BH₃⁷⁺ as an irregular planar cluster: a lower bound from the local energy of a combination of Slater functions

An electron moves around these fixed nuclei, with positions (x, y, z) in bohr:
  1: charge 5 at (−0.01, 0.01, 0)
  2: charge 1 at (0.31, −0.52, 0)
  3: charge 1 at (0.52, −0.05, 0)
  4: charge 1 at (0.95, −0.12, 0)
E is the ground-state energy. In atomic units, without the constant repulsion between the nuclei, H = −∇²/2 + V, where V is the sum over the nuclei of −(charge)/(distance from the nucleus). Write Δ for ∇².
A variational calculation with many Gaussians gives E ≈ −17.117 (computed). The task is to prove a lower bound without a basis set.

Terms that are alike share a coefficient, and are written as sums:
  Σ is over all the nuclei
  Σ_A is over nucleus 1
  Σ_B is over nucleus 2
  Σ_C is over nucleus 3
  Σ_D is over nucleus 4
  Σ_K is over the pair (3, 4), 0.44 apart
  Σ_L is over the pair (2, 3), 0.51 apart
  Σ_M is over the pair (1, 3), 0.53 apart
  Σ_N is over the pair (1, 2), 0.62 apart
  Σ_T is over the triple (1, 2, 3)
Inside a sum, a, b and d are the electron's distances from the first, second and third nucleus. So |∇a| = 1 and Δa = 2/a, and c = ∇a·∇b is the cosine of the angle between the directions to the two nuclei. Also r² = x² + y² + z².

For a positive function P, which may have cusps but no kink across a surface, the local energy of φ = P is
  W = Hφ/φ = V − ΔP/(2P).
For any state ψ, integration by parts gives ⟨ψ|H − W|ψ⟩ = ∫|∇ψ − ψ∇φ/φ|²/2 ≥ 0, so E ≥ inf W (Barta's inequality). If P is a linear combination of fixed functions, W ≥ a given bound is one linear constraint on the coefficients for each point, so the best bound comes from linear programs, and needs no integrals. Only a few constraints are active. Adding a multiple of f to P changes W at the rate ((V − W)f − Δf/2)/P. The sum of these rates, weighted by the active constraints' Lagrange multipliers, is the rate at which the best bound starts to change, so it gives the coefficient's sign. The exception is an f that outgrows P far away, as a negative coefficient would then make P negative. Limits are for ε → 0⁺. Where W diverges, the constraint is that its leading coefficient is not negative, and the rates are those of that coefficient. The rates use the printed coefficients. Multipliers and optimized values are only computed. The multipliers add up to 1, apart from those where W diverges, and negligible ones are left out. “Proved” means that P > 0 and W ≥ the bound were verified for all configurations by interval arithmetic on boxes, with 1/r as a coordinate far away, and with each pole bounded through its coefficient. Proved bounds are rounded down, and the gaps and their percentages come from the bounds and E as printed.

Far away, W tends to −k²/2 if P falls off as exp(−kr), so the bound can only approach E if k ≤ √(−2E) ≈ 5.85. Start with equal orbitals on all the nuclei, P = Σ(exp(−5.5a)). At a nucleus, W has a pole with coefficient 5.5/P minus the charge. For one nucleus of each kind:
  nucleus 1: P ≈ 1.091, coefficient 0.041
  nucleus 2: P ≈ 1.108, coefficient 3.964
  nucleus 3: P ≈ 1.203, coefficient 3.572
  nucleus 4: P ≈ 1.112, coefficient 3.946
No pole is negative, and E ≥ −24.9 is proved, which leaves a gap of 7.8 to the computed E. W is lowest at (0.13, −0.06, 0), 0.16 from nucleus 1, which is constraint (1).

Each new term comes from a scan of simple ones, with exponents and constants sized from the variational calculation. Every candidate in turn is added, with all the coefficients roughly optimized, and is set aside if that fails or makes them very large. One of the rest is picked by how close its bound comes to the computed E, with a penalty for a long formula. The other candidates shown are sampled afterwards, favouring those that gain, but leaving out any that beat it or nearly tie. Pairs of the candidates shown are tried too, though some may be skipped. A pair is kept only if it looks clearly better than those tried that include the term picked and have no tiny coefficient. The search also tries dropping a term that it added earlier. These tries are reported only when they are adopted.

Round 1. About 160 candidates are tried for a term βf, including these:
  f = z² exp(−10√(0.05 + r²)), Δf = (2 + 100r²z²/(0.05 + r²) + 10r²z²/((0.05 + r²)√(0.05 + r²)) − 70z²/√(0.05 + r²)) exp(−10√(0.05 + r²)).
  f = Σ_M(exp(−5.5a)/(1 + b)), Δf = Σ_M((−11/(a(1 + b)) + 30.25/(1 + b) − 2/(b(1 + b)²) + 11c/(1 + b)² + 2/(1 + b)³) exp(−5.5a)).
  f = Σ_M(exp(−2.75a − 2.75b)), Δf = Σ_M((−5.5/a − 5.5/b + 15.125(1 + c)) exp(−2.75a − 2.75b)).
  f = Σ_N((a² − b²) exp(−10a)), Δf = Σ_N((−60a + 20b²/a + 100a² − 100b² + 40bc) exp(−10a)).
  f = Σ_L(exp(−5.5a)/(1 + b)), Δf = Σ_L((−11/(a(1 + b)) + 30.25/(1 + b) − 2/(b(1 + b)²) + 11c/(1 + b)² + 2/(1 + b)³) exp(−5.5a)).
  f = Σ_N((b − a) exp(−5.5b)), Δf = Σ_N((−2/a + 2/b − 22 + 11a/b − 30.25a + 30.25b + 11c) exp(−5.5b)).
  f = Σ_T((a + b + d) exp(−1.9a − 1.9b − 1.9d)).
With all the coefficients optimized again:
  f | rate at (1) | best β | bound
  z² exp(−10√(0.05 + r²)) | −0.11 | −8.5 | −23.9
  Σ_M(exp(−5.5a)/(1 + b)) | 5.9 | 9.0 | −20.2
  Σ_M(exp(−2.75a − 2.75b)) | 3.9 | 0.084 | −24.5
  Σ_N((a² − b²) exp(−10a)) | 3.5 | 0.023 | −24.7
  Σ_L(exp(−5.5a)/(1 + b)) | −1.3 | −1.1 | −23.4
  Σ_N((b − a) exp(−5.5b)) | 0.88 | 0.63 | −24.4
  Σ_T((a + b + d) exp(−1.9a − 1.9b − 1.9d)) | −0.62 | no gain (meaning under about 1% of what is left to gain)
Keep Σ_M(exp(−5.5a)/(1 + b)), so that P = Σ(exp(−5.5a)) + β Σ_M(exp(−5.5a)/(1 + b)).
With β = 9, E ≥ −20.2 is proved, which leaves a gap of 3.1.
At the optimum, the active constraint is:
  (1) (0.03, −0.33, 0), 0.34 from nuclei 1 and 2: multiplier 1

Round 2. About 160 candidates are tried for a term γf, including these:
  f = Σ_M(ab exp(−2.75a − 2.75b)), Δf = Σ_M((2a/b + 2b/a − 5.5a(2 + c) − 5.5b(2 + c) + 2c + 15.125ab(1 + c)) exp(−2.75a − 2.75b)). It outgrows P far away, so γ ≥ 0.
  f = Σ_M(exp(−5.5a)/(0.3 + b)), Δf = Σ_M((−11/(a(0.3 + b)) + 30.25/(0.3 + b) − 2/(b(0.3 + b)²) + 11c/(0.3 + b)² + 2/(0.3 + b)³) exp(−5.5a)).
  f = Σ_B(a exp(−15a)), Δf = Σ_B((2/a − 60 + 225a) exp(−15a)).
  f = Σ_N(exp(−4.4a − 1.1b)), Δf = Σ_N((−8.8/a − 2.2/b + 1.21(17 + 8c)) exp(−4.4a − 1.1b)).
  f = Σ_N(exp(−5.5a − 2.75b)), Δf = Σ_N((−11/a − 5.5/b + 7.5625(5 + 4c)) exp(−5.5a − 2.75b)).
  f = Σ_A(exp(−5.5a)), Δf = Σ_A((30.25 − 11/a) exp(−5.5a)).
  f = Σ_L((b² − a²) exp(−10b)), Δf = Σ_L((20a²/b − 60b − 100a² + 40ac + 100b²) exp(−10b)).
With all the coefficients optimized again:
  f | rate at (1) | best γ | bound
  Σ_M(ab exp(−2.75a − 2.75b)) | 0.083 | 27 | −19.3
  Σ_M(exp(−5.5a)/(0.3 + b)) | −0.15 | −2.3 | −19.9
  Σ_B(a exp(−15a)) | −0.056 | −9.3 | −19.7
  Σ_N(exp(−4.4a − 1.1b)) | 1.1 | 2.7 | −18.9
  Σ_N(exp(−5.5a − 2.75b)) | 0.73 | 0.71 | −19.9
  Σ_A(exp(−5.5a)) | 0.088 | 1.2 | −20.1
  Σ_L((b² − a²) exp(−10b)) | 0.0048 | no gain
Keep Σ_N(exp(−4.4a − 1.1b)), so that P = Σ(exp(−5.5a)) + β Σ_M(exp(−5.5a)/(1 + b)) + γ Σ_N(exp(−4.4a − 1.1b)).
With γ = 3 and β = 6, E ≥ −18.9 is proved, which leaves a gap of 1.8.
At the optimum, the active constraints are:
  (1) (0.28, 0.4, 0), 0.49 from nucleus 1: multiplier 0.74
  (2) (−0.16, 0.12, 0), 0.19 from nucleus 1: multiplier 0.26

Round 3. About 160 candidates are tried for a term δf, including these:
  f = Σ_N(b exp(−5.5a)), Δf = Σ_N((2/b − 11b/a + 30.25b − 11c) exp(−5.5a)). It outgrows P far away, so δ ≥ 0.
  f = Σ_N(ab exp(−2.75a − 2.75b)), Δf = Σ_N((2a/b + 2b/a − 5.5a(2 + c) − 5.5b(2 + c) + 2c + 15.125ab(1 + c)) exp(−2.75a − 2.75b)). It outgrows P far away, so δ ≥ 0.
  f = Σ_C(exp(−5.5a)), Δf = Σ_C((30.25 − 11/a) exp(−5.5a)).
  f = Σ_D(a² exp(−5.5a)), Δf = Σ_D((6 − 33a + 30.25a²) exp(−5.5a)). It outgrows P far away, so δ ≥ 0.
With all the coefficients optimized again:
  f | rates at (1), (2) | weighted sum | best δ | bound
  Σ_N(b exp(−5.5a)) | 0.47, 1.0 | 0.61 | 3.0 | −18.34
  Σ_N(ab exp(−2.75a − 2.75b)) | 0.13, −0.042 | 0.085 | 1.2 | −18.79
  Σ_C(exp(−5.5a)) | 0.0026, −0.18 | −0.045 | no gain
  Σ_D(a² exp(−5.5a)) | 0.056, −0.016 | 0.037 | 2.0 | −18.82
Keep Σ_N(b exp(−5.5a)), so that P = Σ(exp(−5.5a)) + β Σ_M(exp(−5.5a)/(1 + b)) + γ Σ_N(exp(−4.4a − 1.1b)) + δ Σ_N(b exp(−5.5a)).
With δ = 3, γ = 9 and β = 6, E ≥ −18.36 is proved, which leaves a gap of 1.2.

Round 4. So far k = 5.5. Try other values in P = Σ(exp(−ka)) + β Σ_M(exp(−ka)/(1 + b)) + γ Σ_N(exp(−0.8ka − 0.2kb)) + δ Σ_N(b exp(−ka)), optimizing the coefficients for each:
  k = 4.2: −43.64
  k = 4.6: −27.46
  k = 5: −19.75
  k = 5.4: −18.26
  k = 5.5: −18.34
  k = 5.8: −19.15
Keep k = 5.4, so that P = Σ(exp(−5.4a)) + β Σ_M(exp(−5.4a)/(1 + b)) + γ Σ_N(exp(−4.32a − 1.08b)) + δ Σ_N(b exp(−5.4a)).
With δ = 3, γ = 7 and β = 7.3, E ≥ −18.27 is proved, which leaves a gap of 1.2.
At the optimum, the active constraints are:
  (1) (0.36, −0.14, 0.3), 0.35 from nucleus 3: multiplier 0.83
  (2) (−0.06, 0, 0), 0.051 from nucleus 1: multiplier 0.17

Round 5. About 160 candidates are tried for a term ηf, including these:
  f = Σ_M(ab exp(−2.7a − 2.7b)), Δf = Σ_M((2a/b + 2b/a − 5.4a(2 + c) − 5.4b(2 + c) + 2c + 14.58ab(1 + c)) exp(−2.7a − 2.7b)). It outgrows P far away, so η ≥ 0.
  f = Σ_C(a exp(−15a)), Δf = Σ_C((2/a − 60 + 225a) exp(−15a)).
  f = Σ_K(exp(−2.7a − 2.7b)), Δf = Σ_K((−5.4/a − 5.4/b + 14.58(1 + c)) exp(−2.7a − 2.7b)).
  f = Σ_C(a² exp(−10a)), Δf = Σ_C((6 − 60a + 100a²) exp(−10a)).
  f = Σ_D(a exp(−10a)), Δf = Σ_D((2/a − 40 + 100a) exp(−10a)).
  f = Σ_L((a − b)² exp(−2.7a − 2.7b)), Δf = Σ_L((4(a − b)/a − 5.4(a − b)²/a − 4(a − b)/b − 5.4(a − b)²/b + 4(1 − c) + 14.58(1 + c)(a − b)²) exp(−2.7a − 2.7b)).
With all the coefficients optimized again:
  f | rates at (1), (2) | weighted sum | best η | bound
  Σ_M(ab exp(−2.7a − 2.7b)) | 0.12, −0.22 | 0.062 | 2.6 | −18.19
  Σ_C(a exp(−15a)) | −0.048, −0.0016 | −0.040 | −6.4 | −18.04
  Σ_K(exp(−2.7a − 2.7b)) | 0.024, −0.14 | −0.0039 | no gain
  Σ_C(a² exp(−10a)) | 0.038, −0.011 | 0.030 | 30 | −17.95
  Σ_D(a exp(−10a)) | −0.014, −0.00052 | −0.012 | −6.3 | −18.19
  Σ_L((a − b)² exp(−2.7a − 2.7b)) | −0.093, −0.0041 | −0.078 | −2.0 | −18.19
Keep Σ_C(a² exp(−10a)), so that P = Σ(exp(−5.4a)) + β Σ_M(exp(−5.4a)/(1 + b)) + γ Σ_N(exp(−4.32a − 1.08b)) + δ Σ_N(b exp(−5.4a)) + η Σ_C(a² exp(−10a)).
With η = 30, δ = 7, γ = 14 and β = 17, E ≥ −17.97 is proved, which leaves a gap of 0.85.
At the optimum, the active constraints are:
  (1) (−0.09, −0.05, 0), 0.10 from nucleus 1: multiplier 0.581
  (2) (0.32, −0.22, 0.34), 0.43 from nucleus 3: multiplier 0.41
  (3) (0.49, −0.12, 0), 0.076 from nucleus 3: multiplier 0.009

Round 6. About 160 candidates are tried for a term ζf, including these:
  f = Σ_D(exp(−5.4a)/(1 + a)), Δf = Σ_D((−10.8/(a(1 + a)) + 29.16/(1 + a) − 2/(a(1 + a)²) + 10.8/(1 + a)² + 2/(1 + a)³) exp(−5.4a)).
  f = Σ_D(exp(−5.4a)/(0.3 + a)), Δf = Σ_D((−10.8/(a(0.3 + a)) + 29.16/(0.3 + a) − 2/(a(0.3 + a)²) + 10.8/(0.3 + a)² + 2/(0.3 + a)³) exp(−5.4a)).
  f = Σ_M(exp(−5.4a)/(0.3 + b)), Δf = Σ_M((−10.8/(a(0.3 + b)) + 29.16/(0.3 + b) − 2/(b(0.3 + b)²) + 10.8c/(0.3 + b)² + 2/(0.3 + b)³) exp(−5.4a)).
  f = Σ_A(a² exp(−5.4a)), Δf = Σ_A((6 − 32.4a + 29.16a²) exp(−5.4a)). It outgrows P far away, so ζ ≥ 0.
  f = Σ_M(exp(−5.4a − 2.7b)), Δf = Σ_M((−10.8/a − 5.4/b + 7.29(5 + 4c)) exp(−5.4a − 2.7b)).
With all the coefficients optimized again:
  f | rates at (1), (2), (3) | weighted sum | best ζ | bound
  Σ_D(exp(−5.4a)/(1 + a)) | −0.0060, −0.041, −0.28 | −0.023 | −0.74 | −17.93
  Σ_D(exp(−5.4a)/(0.3 + a)) | −0.0095, −0.089, −0.65 | −0.048 | no gain
  Σ_M(exp(−5.4a)/(0.3 + b)) | −0.045, −0.13, 0.87 | −0.072 | −1.8 | −17.82
  Σ_A(a² exp(−5.4a)) | −0.078, 0.061, −0.021 | −0.020 | no gain
  Σ_M(exp(−5.4a − 2.7b)) | −0.062, −0.042, 0.33 | −0.050 | −3.5 | −17.79
Keep Σ_M(exp(−5.4a − 2.7b)), so that P = Σ(exp(−5.4a)) + β Σ_M(exp(−5.4a)/(1 + b)) + γ Σ_N(exp(−4.32a − 1.08b)) + δ Σ_N(b exp(−5.4a)) + η Σ_C(a² exp(−10a)) + ζ Σ_M(exp(−5.4a − 2.7b)).
With ζ = −3.5, η = 30, δ = 2.6, γ = 8 and β = 12.4, E ≥ −17.8 is proved, which leaves a gap of 0.68.
At the optimum, the active constraints are:
  (1) (0.25, −0.04, 0.3), 0.40 from nuclei 1 and 3: multiplier 0.78
  (2) (−0.09, 0.01, 0), 0.080 from nucleus 1: multiplier 0.19
  (3) (0.43, −0.06, 0), 0.091 from nucleus 3: multiplier 0.03

Round 7. About 150 candidates are tried for a term κf, including these:
  f = Σ_K(ab exp(−5a − 5b)), Δf = Σ_K((2a/b + 2b/a − 10a(2 + c) − 10b(2 + c) + 2c + 50ab(1 + c)) exp(−5a − 5b)).
  f = Σ_M(exp(−2.7a − 2.7b)), Δf = Σ_M((−5.4/a − 5.4/b + 14.58(1 + c)) exp(−2.7a − 2.7b)).
  f = Σ_K(exp(−2.7a − 2.7b)).
  f = Σ_A(exp(−10a)), Δf = Σ_A((100 − 20/a) exp(−10a)).
  f = Σ_K(ab exp(−2.7a − 2.7b)), Δf = Σ_K((2a/b + 2b/a − 5.4a(2 + c) − 5.4b(2 + c) + 2c + 14.58ab(1 + c)) exp(−2.7a − 2.7b)). It outgrows P far away, so κ ≥ 0.
  f = Σ_K(ab exp(−7.5a − 7.5b)), Δf = Σ_K((2a/b + 2b/a − 15a(2 + c) − 15b(2 + c) + 2c + 112.5ab(1 + c)) exp(−7.5a − 7.5b)).
With all the coefficients optimized again:
  f | rates at (1), (2), (3) | weighted sum | best κ | bound
  Σ_K(ab exp(−5a − 5b)) | −0.0015, −0.0011, −0.0099 | −0.0017 | −28 | −17.74
  Σ_M(exp(−2.7a − 2.7b)) | 0.26, −0.42, 2.5 | 0.20 | 7.7 | −17.53
  Σ_K(exp(−2.7a − 2.7b)) | −0.076, −0.069, 0.91 | −0.045 | −0.61 | −17.76
  Σ_A(exp(−10a)) | −0.21, 1.3, −0.17 | 0.078 | no gain
  Σ_K(ab exp(−2.7a − 2.7b)) | 0.028, −0.038, −0.23 | 0.0077 | 2.2 | −17.78
  Σ_K(ab exp(−7.5a − 7.5b)) | −0.00078, −0.000029, 0.0044 | −0.00048 | −85 | −17.76
Keep Σ_M(exp(−2.7a − 2.7b)), so that P = Σ(exp(−5.4a)) + β Σ_M(exp(−5.4a)/(1 + b)) + γ Σ_N(exp(−4.32a − 1.08b)) + δ Σ_N(b exp(−5.4a)) + η Σ_C(a² exp(−10a)) + ζ Σ_M(exp(−5.4a − 2.7b)) + κ Σ_M(exp(−2.7a − 2.7b)).
With κ = 8, ζ = −26, η = 40, δ = 6, γ = 17 and β = 49.2, E ≥ −17.54 is proved, which leaves a gap of 0.42.
At the optimum, the active constraints are:
  (1) (−0.13, −0.03, 0), 0.13 from nucleus 1: multiplier 0.54
  (2) (0.24, −0.05, 0), 0.26 from nucleus 1: multiplier 0.21
  (3) (0.65, −0.49, 0.39), 0.52 from nucleus 2: multiplier 0.15
  (4) (0.27, −0.34, 0.18), 0.26 from nucleus 2: multiplier 0.1

Round 8. About 150 candidates are tried for a term νf, including these:
  f = Σ_K(exp(−5.4a − 2.7b)), Δf = Σ_K((−10.8/a − 5.4/b + 7.29(5 + 4c)) exp(−5.4a − 2.7b)).
  f = Σ_N(exp(−7.5a − 7.5b)), Δf = Σ_N((−15/a − 15/b + 112.5(1 + c)) exp(−7.5a − 7.5b)).
  f = Σ_N((a − b) exp(−5.4a)), Δf = Σ_N((2/a − 10.8(a − b)/a − 2/b + 10.8(c − 1) + 29.16(a − b)) exp(−5.4a)).
  f = Σ_M(exp(−1.08a − 4.32b)), Δf = Σ_M((−2.16/a − 8.64/b + 1.1664(17 + 8c)) exp(−1.08a − 4.32b)).
  f = y² exp(−5.4√(0.05 + r²))/(0.05 + r²), Δf = (2/(0.05 + r²) − 37.8y²/((0.05 + r²)√(0.05 + r²)) − 14y²/(0.05 + r²)² + 29.16r²y²/(0.05 + r²)² + 27r²y²/((0.05 + r²)²√(0.05 + r²)) + 8r²y²/(0.05 + r²)³) exp(−5.4√(0.05 + r²)).
  f = x² exp(−5.4√(0.05 + r²))/(0.05 + r²), Δf = (2/(0.05 + r²) − 37.8x²/((0.05 + r²)√(0.05 + r²)) − 14x²/(0.05 + r²)² + 29.16r²x²/(0.05 + r²)² + 27r²x²/((0.05 + r²)²√(0.05 + r²)) + 8r²x²/(0.05 + r²)³) exp(−5.4√(0.05 + r²)).
With all the coefficients optimized again:
  f | rates at (1), (2), (3), (4) | weighted sum | best ν | bound
  Σ_K(exp(−5.4a − 2.7b)) | −0.0036, −0.045, −0.093, −0.042 | −0.030 | −0.51 | −17.52
  Σ_N(exp(−7.5a − 7.5b)) | −0.0044, 0.00024, −0.0021, 0.0054 | −0.0021 | no gain
  Σ_N((a − b) exp(−5.4a)) | −0.10, 0.12, 0.014, 0.12 | −0.015 | −6.6 | −17.49
  Σ_M(exp(−1.08a − 4.32b)) | −0.062, 0.090, 0.056, 0.012 | −0.0050 | no gain
  y² exp(−5.4√(0.05 + r²))/(0.05 + r²) | −0.15, −0.097, −0.0017, 0.042 | −0.097 | −0.69 | −17.47
  x² exp(−5.4√(0.05 + r²))/(0.05 + r²) | 0.17, 0.29, 0.0052, 0.0095 | 0.15 | 1.1 | −17.43
Keep x² exp(−5.4√(0.05 + r²))/(0.05 + r²), so that P = Σ(exp(−5.4a)) + β Σ_M(exp(−5.4a)/(1 + b)) + γ Σ_N(exp(−4.32a − 1.08b)) + δ Σ_N(b exp(−5.4a)) + η Σ_C(a² exp(−10a)) + ζ Σ_M(exp(−5.4a − 2.7b)) + κ Σ_M(exp(−2.7a − 2.7b)) + νx² exp(−5.4√(0.05 + r²))/(0.05 + r²).
With ν = 1, κ = 7, ζ = −24, η = 25, δ = 3, γ = 11.7 and β = 41.8, E ≥ −17.44 is proved, which leaves a gap of 0.32.

In all, P = Σ(exp(−5.4a)) + 41.8 Σ_M(exp(−5.4a)/(1 + b)) + 11.7 Σ_N(exp(−4.32a − 1.08b)) + 3 Σ_N(b exp(−5.4a)) + 25 Σ_C(a² exp(−10a)) − 24 Σ_M(exp(−5.4a − 2.7b)) + 7 Σ_M(exp(−2.7a − 2.7b)) + x² exp(−5.4√(0.05 + r²))/(0.05 + r²)
gives E ≥ −17.44. The gap is 1.9% of the binding energy, −E.